Concavity in a coupling for the three-state quantum Potts model on a tetrahedron

The bonds ⟨ij⟩ are 1–2, 1–3, 1–4, 2–3, 2–4, 3–4. Each site has one of three colours. A bond with equal colours has energy J, and each change of one site's colour has amplitude −h. Bound the lowest eigenvalue E(J) over the whole range given, and at its midpoint the ground-state mean O of dH/dJ, which is the number of bonds with equal colours.
  (a) h = 2; −5 ≤ J ≤ −1
  (b) h = 1; −5 ≤ J ≤ −3
  (c) h = 1; 5 ≤ J ≤ 7
  (d) h = 1; 4 ≤ J ≤ 8

Bounds are rounded outwards (lower ones down, upper ones up). Percentages come from the rounded numbers as printed.

(a) No off-diagonal element is positive, so by Perron–Frobenius some ground state is nonnegative and has every symmetry. Up to the site permutations (1 2 3 4) and (1 2), and renaming the colours, the amplitudes (with their weights) are ψ₁ on AAAA (3), ψ₂ on AAAB (24), ψ₃ on AABB (18), ψ₄ on AABC (36). The weight w counts the configurations that share an amplitude. H is symmetric for the squared norm Σ wψ², and ⟨H⟩ = Σ wψ(Hψ)/Σ wψ². On the amplitudes, H acts as
  (Hψ)₁ = 6Jψ₁ − 16ψ₂
  (Hψ)₂ = −2ψ₁ + (−2 + 3J)ψ₂ − 6ψ₃ − 6ψ₄
  (Hψ)₃ = −8ψ₂ + 2Jψ₃ − 8ψ₄
  (Hψ)₄ = −4ψ₂ − 4ψ₃ + (−8 + J)ψ₄

For any positive ψ, the lowest level is a weighted average of the entry-by-entry ratios Hψ/ψ, as the overlap of ψ with that nonnegative ground state shows. So the least ratio is a lower bound (Barta). Barta's bound at the two ends:
  at J = −5, ψ = (32, 6, 3, 2) gives Hψ = (−1056, −196, −94, −62) and E ≥ −33
  at J = −1, ψ = (49, 37, 34, 31) gives Hψ = (−886, −673, −612, −563) and E ≥ −673/37 ≥ −18.19
A minimum of linear functions is concave, so in between E lies above the chord through these bounds: E ≥ −14.4875 + 3.7025J.

The trial state (11, 4, 3, 2) gives
  E ≤ [−2112 − 5760 − 2592 − 3168 + (2178 + 1152 + 324 + 144)J]/(363 + 384 + 162 + 144) = (−13632 + 3798J)/1053,
so −25.595 ≤ E(−3) ≤ −23.76. The midpoint's ground state is a trial state at both ends, so E(midpoint ± s) ≤ E(midpoint) ± sO. Thus (−18.19 + 23.76)/2 ≤ O ≤ (−23.76 + 33)/2, or 2.785 ≤ O ≤ 4.620. Numerically (uncertified) E(−3) ≈ −23.799 and O ≈ 3.613, so the range is 51% of |O|.

(b) Now
  (Hψ)₁ = 6Jψ₁ − 8ψ₂
  (Hψ)₂ = −ψ₁ + (−1 + 3J)ψ₂ − 3ψ₃ − 3ψ₄
  (Hψ)₃ = −4ψ₂ + 2Jψ₃ − 4ψ₄
  (Hψ)₄ = −2ψ₂ − 2ψ₃ + (−4 + J)ψ₄

Barta's bound at the two ends:
  at J = −5, ψ = (52, 4, 1, 1) gives Hψ = (−1592, −122, −30, −19) and E ≥ −398/13 ≥ −30.62
  at J = −3, ψ = (49, 7, 3, 2) gives Hψ = (−938, −134, −54, −34) and E ≥ −134/7 ≥ −19.15
The chord gives E ≥ −1.945 + 5.735J.

The trial state (12, 1, 0, 0) gives
  E ≤ [−288 − 312 + (2592 + 72)J]/(432 + 24) = (−600 + 2664J)/456,
so −24.885 ≤ E(−4) ≤ −24.68. The ends then give (−19.15 + 24.68) ≤ O ≤ (−24.68 + 30.62), or 5.530 ≤ O ≤ 5.940. Numerically E(−4) ≈ −24.763 and O ≈ 5.771, so the range is 7.1% of |O|.

(c) Now
  (Hψ)₁ = 6Jψ₁ − 8ψ₂
  (Hψ)₂ = −ψ₁ + (−1 + 3J)ψ₂ − 3ψ₃ − 3ψ₄
  (Hψ)₃ = −4ψ₂ + 2Jψ₃ − 4ψ₄
  (Hψ)₄ = −2ψ₂ − 2ψ₃ + (−4 + J)ψ₄

Barta's bound at the two ends:
  at J = 5, ψ = (5, 17, 27, 54) gives Hψ = (14, −10, −14, −34) and E ≥ −17/27 ≥ −0.63
  at J = 7, ψ = (3, 11, 19, 47) gives Hψ = (38, 19, 34, 81) and E ≥ 81/47 ≥ 1.72
The chord gives E ≥ −6.505 + 1.175J.

The trial state (1, 4, 7, 15) gives
  E ≤ [−96 − 6816 − 9576 − 44280 + (18 + 1152 + 1764 + 8100)J]/(3 + 384 + 882 + 8100) = (−60768 + 11034J)/9369,
so 0.545 ≤ E(6) ≤ 0.59. The ends then give (1.72 − 0.59) ≤ O ≤ (0.59 + 0.63), or 1.130 ≤ O ≤ 1.220. Numerically E(6) ≈ 0.577 and O ≈ 1.170, so the range is 7.7% of |O|.

(d) Now
  (Hψ)₁ = 6Jψ₁ − 8ψ₂
  (Hψ)₂ = −ψ₁ + (−1 + 3J)ψ₂ − 3ψ₃ − 3ψ₄
  (Hψ)₃ = −4ψ₂ + 2Jψ₃ − 4ψ₄
  (Hψ)₄ = −2ψ₂ − 2ψ₃ + (−4 + J)ψ₄

Barta's bound at the two ends:
  at J = 4, ψ = (7, 22, 33, 59) gives Hψ = (−8, −41, −60, −110) and E ≥ −110/59 ≥ −1.87
  at J = 8, ψ = (1, 4, 7, 19) gives Hψ = (16, 13, 20, 54) and E ≥ 54/19 ≥ 2.84
The chord gives E ≥ −6.58 + 1.1775J.

The trial state (1, 4, 7, 15) gives
  E ≤ [−96 − 6816 − 9576 − 44280 + (18 + 1152 + 1764 + 8100)J]/(3 + 384 + 882 + 8100) = (−60768 + 11034J)/9369,
so 0.485 ≤ E(6) ≤ 0.59. The ends then give (2.84 − 0.59)/2 ≤ O ≤ (0.59 + 1.87)/2, or 1.125 ≤ O ≤ 1.230. Numerically E(6) ≈ 0.577 and O ≈ 1.170, so the range is 9.0% of |O|.